Magnetization curves of an Ising model on the hyperkagome lattice, with J₁, J₂ and J₂′

The infinite hyperkagome lattice has sites (1,−1,−1), (2,0,−1), (−1,1,−1), (1,0,0), (0,1,0), (−1,2,0), (−1,−1,1), (0,0,1), (2,2,1), (0,−1,2), (2,1,2), (1,2,2), repeated with periods (4,0,0), (0,4,0) and (0,0,4), with metric R² = x² + y² + z². Each site has a spin σ = ±1, and H = Σ J σᵢσⱼ, counting each pair once, with couplings labelled by symmetry class.

class | R² | example | pairs per site
1 | 2 | (1,0,0) to (0,1,0) | 2
2 | 6 | (2,0,−1) to (0,1,0) | 2
2′ | 6 | (1,0,0) to (−1,−1,1) | 1

Bound the least energy per site E₀ at each magnetization M from 0 to 1, for (J₁, J₂, J₂′) = (5, 1, 2), (5, −5, −3) and (6, 4, 5).

With spatial averages M = ⟨σ⟩ and C = ⟨σᵢσⱼ⟩, the energy per site is E = 2J₁C₁ + 2J₂C₂ + J₂′C₂′. An inequality that holds in every state of a small cluster can be averaged over all the cluster's symmetry images. That makes it a linear constraint on these moments in any configuration, periodic or not. Below, a, b, c, … are the values on a cluster's sites, in order, and brackets give the classes of their pairs. Coexisting domains of two structures attain the chord between their points (M, E). Kanamori's method proves a chord to be E₀ by writing E minus the chord as a sum of nonnegative terms.

For (5, 1, 2), E = 10C₁ + 2C₂ + 2C₂′. A search of periodic cells suggests these structures, with moments (M, C₁, C₂, C₂′):
I: σ = −1 only where y ≡ 0 mod 2 (12-site cell); (0, −1/3, −1/3, −1/3); E = −14/3
II: σ = −1 only where 2x + y ≡ 2, 3 mod 4 (12-site cell); (1/3, −1/3, 1, −1/3); E = −2
III: σ = −1 only where x + y − z ≡ 3 mod 4 (12-site cell); (1/2, 0, 0, 0); E = 0
IV: σ = +1 everywhere; (1, 1, 1, 1); E = 14

On the equilateral triangle a (1,0,0), b (0,1,0), c (0,0,1) [all pairs in class 1], ⟨(a+b+c)²⟩ = 3 + 6C₁ ≥ 1, as the sum is odd, so L₁ = 1 + 3C₁ ≥ 0.
On the tetrahedron a (1,0,0), b (0,1,0), c (−1,−1,1), d (0,0,1) [ab, ad, bd, cd in class 1; bc in 2; ac in 2′], ⟨(a+b+c+d−1)²⟩ = 5 − 8M + 8C₁ + 2C₂ + 2C₂′ ≥ 1, so L₂ = 2 − 4M + 4C₁ + C₂ + C₂′ ≥ 0.
Chord I–II is exact, as E − (8M − 14/3) = (2/3)L₁ + 2L₂ ≥ 0.
On (1,0,0), (0,1,0) [in class 1], L₃ = ⟨(1−a)(1−b)⟩ = 1 − 2M + C₁ ≥ 0.
Chord II–III is exact, as E − (12M − 6) = 2L₂ + 2L₃ ≥ 0.
On (1,0,0), (−1,−1,1) [in class 2′], L₄ = ⟨(1−a)(1−b)⟩ = 1 − 2M + C₂′ ≥ 0.
On (2,0,−1), (0,1,0) [in class 2], L₅ = ⟨(1−a)(1−b)⟩ = 1 − 2M + C₂ ≥ 0.
Chord III–IV is exact, as E − (28M − 14) = 10L₃ + 2L₄ + 2L₅ ≥ 0.

So in a field, with energy E − hM, M = 0 for 0 < h < 8, M = 1/3 for 8 < h < 12, M = 1/2 for 12 < h < 28 and M = 1 for h > 28. A linear program at fixed M also bounds E₀, starting from the range that the one-site moment leaves each term alone (Fréchet's inequalities). The table gives its bound at the M of I, II and III as larger clusters are admitted, and the worst gap there, relative to the 14/3 by which I beats a random arrangement with the same M, which has E = 0.

M | 0 | 1/3 | 1/2 | gap
each term alone (Fréchet) | −14 | −14/3 | 0 | 200%
plus L on ≤ 3 sites | −22/3 | −14/3 | 0 | 57%
plus L on ≤ 4 sites | −14/3 | −2 | 0 | 0

For (5, −5, −3), E = 10C₁ − 10C₂ − 3C₂′. The candidates are:
V: σ = +1 only where 2x + y ≡ 2, 3 mod 4 (12-site cell); (−1/3, −1/3, 1, −1/3); E = −37/3
II: M = 1/3, E = −37/3
IV: M = 1, E = −3

On (1,0,0), (0,1,0), (−1,−1,1) [ab in 1; bc in 2; ac in 2′], (a+b−c)² ≥ 1 gives L₆ = 1 + C₁ − C₂ − C₂′ ≥ 0.
Chord V–II is exact, as E + 37/3 = (7/3)L₁ + 3L₆ + 7(1 − C₂) ≥ 0.
Chord II–IV is exact, as E − (14M − 17) = 7L₃ + 3L₆ + 7(1 − C₂) ≥ 0.
So M = 1/3 for 0 < h < 14 and M = 1 for h > 14. At M = 1/3 the linear program's bound, with Fréchet's inequalities always kept, drops from −37/3 to −49/3 without L₆. No other single L matters there.

For (6, 4, 5), E = 12C₁ + 8C₂ + 5C₂′. The candidates are:
I: M = 0, E = −25/3
VI: σ = −1 only at (2,0,−5), (3,1,−5), (1,3,−5), (0,0,−3), (2,2,−3), (3,3,−3), (2,0,−1), (1,0,0), (3,2,0), (0,0,1), (2,2,1), (1,2,2), (1,0,4), (0,1,4), (3,2,4), (1,2,6), (3,1,7), (1,3,7), (1,0,8), (3,2,8), (3,3,9), with periods (4,0,0), (0,4,0), (0,0,16) (48-site cell); (1/8, −1/6, −1/2, −1/3); E = −23/3
VII: σ = −1 only at (2,0,−1), (1,0,0), (0,0,1), (−2,2,1), (2,2,1), (−1,3,1), (2,1,2), (2,0,3), (0,0,5), with periods (4,4,0), (4,0,4), (0,4,4) (24-site cell); (1/4, 0, −1/2, −1/2); E = −13/2
III: M = 1/2, E = 0
IV: M = 1, E = 25

On the sites of L₆, (a+b+c)² ≥ 1 gives L₇ = 1 + C₁ + C₂ + C₂′ ≥ 0.
On (2,0,−1), (1,0,0), (0,1,0) [ab, bc in 1; ac in 2], (a+b+c)² ≥ 1 gives L₈ = 1 + 2C₁ + C₂ ≥ 0.
On a (2,1,−2), b (1,−1,−1), c (2,0,−1), d (3,1,−1), e (1,0,0), f (0,1,0), g (4,1,0), k (3,2,0), l (0,0,1), m (2,2,1), o (3,3,1), p (2,1,2), r (1,2,2), add these lines, whose means follow the arrows:
  −(a + b + c + e + g + k + l + m + o + r) − 2d → −12M
  2(bc + be + ce + ef + km + ko + mo + mp) + ac + ad + cd + dg + dk + el + fl + gk + mr + pr → 26C₁
  3(de + dm) + 2(bl + cf + kp + or) + ab + ak + cg + go → 18C₂
  2(bf + op) + ae + gm → 6C₂′
  2em − (fr + lp) → 0, in a further class 2‴, with R² = 6
Over 2¹³ states the least sum is −18, so L₉ = 9 − 6M + 13C₁ + 9C₂ + 3C₂′ ≥ 0.
Chord I–VI is not proved: E − ((16/3)M − 337/39) = (25/39)L₂ + (116/39)L₇ + (3/13)L₈ + (6/13)L₉ ≥ 0 falls 4/13 short, at moments (1/13, −3/13, −7/13, −3/13) for which no structure was found.
On the sites of L₉, add:
  −(a + b + e + f + g + l + m + o + p + r) − 2(c + d + k) → −16M
  2(bc + ko) + ac + ad + be + cd + ce + dg + dk + ef + fl + gk + km + mo + mp + pr → 18C₁
  3(de + dm) + 2(cf + kp) + ab + ak + bl + cg + go + or → 16C₂
  2(bf + op) + ae + gm → 6C₂′
  2em − (fr + lp) → 0, in class 2‴
Over 2¹³ states the least sum is −16, so L₁₀ = 8 − 8M + 9C₁ + 8C₂ + 3C₂′ ≥ 0.
Chord VI–VII is not proved: E − ((28/3)M − 137/15) = (17/15)L₂ + (31/15)L₇ + (3/5)L₁₀ ≥ 0 falls 3/10 short, at moments (1/5, −1/15, −3/5, −1/3) for which no structure was found.
Chord VII–III is exact, as E − (26M − 13) = 3L₂ + 2L₄ + 5L₅ ≥ 0.
Chord III–IV is exact, as E − (50M − 25) = 12L₃ + 5L₄ + 8L₅ ≥ 0.
So M = 1/2 for 26 < h < 50 and M = 1 for h > 50. This leaves out the structures next to an unproved chord. At M = 0 the linear program's bound drops from −25/3 to −239/23 without L₇ and −26/3 without L₈. No other single L matters there.

The searches whose results were kept took 0.8 s.